A wire network of five cells at flux 1/8 per square

· · 1 1 ·
2 2 1 1 ·
3 1 1 4 5

Equal digits mark the unit squares of one cell, and thin wires follow the cells' outlines. With f = 1/8 flux quanta per square, bound the lowest eigenvalue λ of (−i d/ds − a)², where a is the vector potential along a wire and junctions are Kirchhoff. In a superconductor, λ sets the Little–Parks shift of Tc.

Bounds are rounded outwards (lower ones down, upper ones up). Percentages come from the printed bounds.

From the picture's lower left corner, the junctions are at A(2, 2), B(0, 1), C(1, 1), D(4, 1), E(1, 0), F(3, 0), G(4, 0). A ring of length P whose flux is δ from an integer costs at least (2πδ/P)². Share out each wire's kinetic energy among rings:

cells enclosed | wires | P | flux | level | share | share×level ≥
1 | AC AD CE DF EF | 12 | 3/4 | π²/576 | 1/2 | 0.0085
2 | AB AC BC | 6 | 1/4 | π²/144 | 1/2 | 0.0342
3 | BC BE CE | 4 | 1/8 | π²/256 | 1/2 | 0.0192
4 | DF DG FG | 4 | 1/8 | π²/256 | 1/2 | 0.0192
5 | DG DG′ | 4 | 1/8 | π²/256 | 1/2 | 0.0192
1, 2, 3, 4, 5 | AB AD BE DG′ EF FG | 16 | 11/8 | 9π²/4096 | 1/2 | 0.0108

No wire's shares may exceed 1 in all, and each wire collects share×level from every ring through it. The phase θ is for later.

wire | cells beside it | ℓ | θ = 2πf∫x dy | share used | cost per probability
AB | 2 | 3 | 0 | 1 | 0.0342 + 0.0108 = 0.0450
AC | 1, 2 | 2 | −π/2 | 1 | 0.0085 + 0.0342 = 0.0427
AD | 1 | 5 | −3π/2 | 1 | 0.0085 + 0.0108 = 0.0193
BC | 2, 3 | 1 | 0 | 1 | 0.0342 + 0.0192 = 0.0534
BE | 3 | 2 | 0 | 1 | 0.0192 + 0.0108 = 0.0300
CE | 1, 3 | 1 | −π/4 | 1 | 0.0085 + 0.0192 = 0.0277
DF | 1, 4 | 2 | −3π/4 | 1 | 0.0085 + 0.0192 = 0.0277
DG | 4, 5 | 1 | −π | 1 | 0.0192 + 0.0192 = 0.0384
DG′ | 5 | 3 | −5π/4 | 1 | 0.0192 + 0.0108 = 0.0300
EF | 1 | 2 | 0 | 1 | 0.0085 + 0.0108 = 0.0193
FG | 4 | 1 | 0 | 1 | 0.0192 + 0.0108 = 0.0300

The cheapest wire bounds the whole, so λ ≥ 0.0193, set by AD and EF. From above, London's trial state has constant modulus. If its phase winds (1, 0, 0, 0, 0) times around the cells, its loop currents 2πj obey Kirchhoff's equations, with lengths as resistances and winding − flux as the source:

12j₁ − 2j₂ − j₃ − 2j₄ = 1 − 3/4
−2j₁ + 6j₂ − j₃ = −1/4
−j₁ − j₂ + 4j₃ = −1/8
−2j₁ + 4j₄ − j₅ = −1/8
−j₄ + 4j₅ = −1/8

Thus j ≈ (0.0026, −0.0479, −0.0426, −0.0403, −0.0413), and Σj×(right side) ≈ 0.02815. Times 4π², over the total length 23, this gives λ ≤ 0.04832. The windings (1, 1, 0, 0, 0) give the next-lowest value, 0.2092.

Solving on each wire gives an exact count. The levels below k² number Σ⌊kℓ/π⌋ plus the negative pivots of the Hermitian matrix with diagonal Σ cot kℓ and off-diagonals −Σexp(iθ)/sin kℓ.

Here every kℓ is below π, so only the pivots count.

k | pivots, A to G | count
0.2141 | 4.07, 7.44, 6.86, 8.23, 3.40, 6.36, 0.0030 | 0
0.2142 | 4.07, 7.44, 6.85, 8.23, 3.40, 6.35, −0.0012 | 1

The count gives 0.045838 ≤ λ ≤ 0.045882. The rings reach 42% of that upper bound, and London's exceeds it by 5.3%.

The three methods at this and other fields:

flux f | rings' bound, best shares | λ | London's bound | windings
1/20 | 0.0167 | 0.0332 to 0.0333 | 0.0344 | (0, 0, 0, 0, 0)
1/10 | 0.0210 | 0.0383 to 0.0384 | 0.0394 | (1, 0, 0, 0, 0)
1/8 | 0.0201 | 0.045838 to 0.045882 | 0.0484 | (1, 0, 0, 0, 0)
1/5 | 0.0383 | 0.116 to 0.117 | 0.158 | (2, 0, 0, 0, 0)
3/10 | 0.0322 | 0.125 to 0.126 | 0.174 | (2, 1, 0, 0, 0)
2/5 | 0.0380 | 0.118 to 0.119 | 0.262 | (2, 1, 0, 1, 0)
1/2 | 0.0616 | 0.113 to 0.114 | 0.284 | (3, 1, 0, 1, 0)